Temple's inequality for a lattice exciton on two triangles that share a side

The bonds ⟨ij⟩ are 1–2, 1–3, 2–3, 2–4, 3–4. An electron hops with amplitude −t and a hole with −t′. They have energy U on the same site and V on bonded sites. Enclose the lowest eigenvalue E₀ for
  (a) t = 3; t′ = 4; U = −6; V = −2
  (b) t = 1; t′ = 2; U = −12; V = −2
  (c) t = 1; t′ = 3; U = −4; V = −1

Bounds on energies and overlaps are rounded outwards (lower ones down, upper ones up). Percentages come from the rounded numbers as printed.

(a) Let ψ depend on the particles' sites, in the order named. No off-diagonal element is positive, so by Perron–Frobenius some ground state is nonnegative and has every symmetry. Up to the site permutations (1 4) and (2 3), the amplitudes (with their weights) are ψ₁ on [1,1] (2), ψ₂ on [1,2] (4), ψ₃ on [1,4] (2), ψ₄ on [2,1] (4), ψ₅ on [2,2] (2), ψ₆ on [2,3] (2). The weight w counts the configurations that share an amplitude. H is symmetric for the squared norm Σ wψ², and ⟨H⟩ = Σ wψ(Hψ)/Σ wψ². On the amplitudes, H acts as
  (Hψ)₁ = −6ψ₁ − 8ψ₂ − 6ψ₄
  (Hψ)₂ = −4ψ₁ − 6ψ₂ − 4ψ₃ − 3ψ₅ − 3ψ₆
  (Hψ)₃ = −8ψ₂ − 6ψ₄
  (Hψ)₄ = −3ψ₁ − 3ψ₃ − 5ψ₄ − 4ψ₅ − 4ψ₆
  (Hψ)₅ = −6ψ₂ − 8ψ₄ − 6ψ₅ − 7ψ₆
  (Hψ)₆ = −6ψ₂ − 8ψ₄ − 7ψ₅ − 2ψ₆

Delete row and column 4. What is left maps (3, 4, 2, 5, 4) to (−50, −71, −32, −82, −67), so none of its levels is below the smallest entry-by-entry ratio of the second vector to the first (Barta). By interlacing, the second level of these equations is at least β = −71/4. Then ⟨(H − E₀)(H − β)⟩ ≥ 0 gives E₀ ≥ ⟨H⟩ − σ²/(β − ⟨H⟩), for a state of variance σ² with ⟨H⟩ < β (Temple), while E₀ ≤ ⟨H⟩.

ψ = (2, 2, 1, 2, 3, 3) has Hψ = (−40, −42, −28, −43, −67, −55), and
  ⟨ψ|ψ⟩ = 8 + 16 + 2 + 16 + 18 + 18 = 78
  ⟨ψ|Hψ⟩ = −160 − 336 − 56 − 344 − 402 − 330 = −1628
  ⟨Hψ|Hψ⟩ = 3200 + 7056 + 1568 + 7396 + 8978 + 6050 = 34248
So ⟨H⟩ = −1628/78 = −814/39 ≤ −20.8717 and σ² = 34248/78 − (1628/78)² ≈ 3.4451. In terms of the three sums, Temple's bound is (β⟨ψ|Hψ⟩ − ⟨Hψ|Hψ⟩)/(β⟨ψ|ψ⟩ − ⟨ψ|Hψ⟩), so E₀ ≥ [−(71/4)·(−1628) − 34248]/[−(71/4)·78 + 1628] ≥ −21.9754.

ψ = (8, 9, 6, 9, 14, 12) has Hψ = (−174, −188, −126, −191, −294, −248), and
  ⟨ψ|ψ⟩ = 128 + 324 + 72 + 324 + 392 + 288 = 1528
  ⟨ψ|Hψ⟩ = −2784 − 6768 − 1512 − 6876 − 8232 − 5952 = −32124
  ⟨Hψ|Hψ⟩ = 60552 + 141376 + 31752 + 145924 + 172872 + 123008 = 675484
So ⟨H⟩ = −32124/1528 = −8031/382 ≤ −21.0235 and σ² = 675484/1528 − (32124/1528)² ≈ 0.0806. Then E₀ ≥ [−(71/4)·(−32124) − 675484]/[−(71/4)·1528 + 32124] ≥ −21.0482. This state's squared overlap with the ground state is at least (β − ⟨H⟩)/(β − E₀) (Eckart), and so by the lower bound at least 0.992.

Hence −21.0482 ≤ E₀ ≤ −21.0235, a gap of 0.16% of the trial energy's depth below the best unsymmetrized configuration (at −6). Numerically (uncertified) E₀ ≈ −21.0286, so the lower bound has 79% of the slack.

(b) Now
  (Hψ)₁ = −12ψ₁ − 4ψ₂ − 2ψ₄
  (Hψ)₂ = −2ψ₁ − 4ψ₂ − 2ψ₃ − ψ₅ − ψ₆
  (Hψ)₃ = −4ψ₂ − 2ψ₄
  (Hψ)₄ = −ψ₁ − ψ₃ − 3ψ₄ − 2ψ₅ − 2ψ₆
  (Hψ)₅ = −2ψ₂ − 4ψ₄ − 12ψ₅ − 3ψ₆
  (Hψ)₆ = −2ψ₂ − 4ψ₄ − 3ψ₅ − 2ψ₆

Delete row and column 5. What is left maps (3, 1, 1, 1, 1) to (−42, −13, −6, −9, −8), so β = −14.

ψ = (2, 1, 0, 1, 4, 1) has Hψ = (−30, −13, −6, −15, −57, −20), and
  ⟨ψ|ψ⟩ = 8 + 4 + 4 + 32 + 2 = 50
  ⟨ψ|Hψ⟩ = −120 − 52 − 60 − 456 − 40 = −728
  ⟨Hψ|Hψ⟩ = 1800 + 676 + 72 + 900 + 6498 + 800 = 10746
So ⟨H⟩ = −728/50 = −14.56 and σ² = 10746/50 − (728/50)² = 2.9264. Then E₀ ≥ [−14·(−728) − 10746]/[−14·50 + 728] = −277/14 ≥ −19.7858.

ψ = (9, 4, 2, 5, 16, 6) has Hψ = (−134, −60, −26, −70, −238, −88), and
  ⟨ψ|ψ⟩ = 162 + 64 + 8 + 100 + 512 + 72 = 918
  ⟨ψ|Hψ⟩ = −2412 − 960 − 104 − 1400 − 7616 − 1056 = −13548
  ⟨Hψ|Hψ⟩ = 35912 + 14400 + 1352 + 19600 + 113288 + 15488 = 200040
So ⟨H⟩ = −13548/918 = −2258/153 ≤ −14.7581 and σ² = 200040/918 − (13548/918)² ≈ 0.1049. Then E₀ ≥ [−14·(−13548) − 200040]/[−14·918 + 13548] = −432/29 ≥ −14.8966. This state's squared overlap with the ground state is at least 0.845.

Hence −14.8966 ≤ E₀ ≤ −14.7581, a gap of 5.0% of the trial energy's depth below the best unsymmetrized configuration (at −12). Numerically E₀ ≈ −14.7672, so the lower bound has 93% of the slack.

(c) Now
  (Hψ)₁ = −4ψ₁ − 6ψ₂ − 2ψ₄
  (Hψ)₂ = −3ψ₁ − 4ψ₂ − 3ψ₃ − ψ₅ − ψ₆
  (Hψ)₃ = −6ψ₂ − 2ψ₄
  (Hψ)₄ = −ψ₁ − ψ₃ − 2ψ₄ − 3ψ₅ − 3ψ₆
  (Hψ)₅ = −2ψ₂ − 6ψ₄ − 4ψ₅ − 4ψ₆
  (Hψ)₆ = −2ψ₂ − 6ψ₄ − 4ψ₅ − ψ₆

Delete row and column 4. What is left maps (5, 5, 3, 4, 3) to (−50, −51, −30, −38, −29), so β = −51/5.

ψ = (2, 2, 1, 2, 4, 3) has Hψ = (−24, −24, −16, −28, −44, −35), and
  ⟨ψ|ψ⟩ = 8 + 16 + 2 + 16 + 32 + 18 = 92
  ⟨ψ|Hψ⟩ = −96 − 192 − 32 − 224 − 352 − 210 = −1106
  ⟨Hψ|Hψ⟩ = 1152 + 2304 + 512 + 3136 + 3872 + 2450 = 13426
So ⟨H⟩ = −1106/92 = −553/46 ≤ −12.0217 and σ² = 13426/92 − (1106/92)² ≈ 1.4126. Then E₀ ≥ [−(51/5)·(−1106) − 13426]/[−(51/5)·92 + 1106] = −5362/419 ≥ −12.7972.

ψ = (9, 9, 6, 10, 16, 13) has Hψ = (−110, −110, −74, −122, −194, −155), and
  ⟨ψ|ψ⟩ = 162 + 324 + 72 + 400 + 512 + 338 = 1808
  ⟨ψ|Hψ⟩ = −1980 − 3960 − 888 − 4880 − 6208 − 4030 = −21946
  ⟨Hψ|Hψ⟩ = 24200 + 48400 + 10952 + 59536 + 75272 + 48050 = 266410
So ⟨H⟩ = −21946/1808 ≤ −12.1382 and σ² = 266410/1808 − (21946/1808)² ≈ 0.0130. Then E₀ ≥ [−(51/5)·(−21946) − 266410]/[−(51/5)·1808 + 21946] ≥ −12.1450. This state's squared overlap with the ground state is at least 0.996.

Hence −12.1450 ≤ E₀ ≤ −12.1382, a gap of 0.084% of the trial energy's depth below the best unsymmetrized configuration (at −4). Numerically E₀ ≈ −12.13989, so the lower bound has 75% of the slack.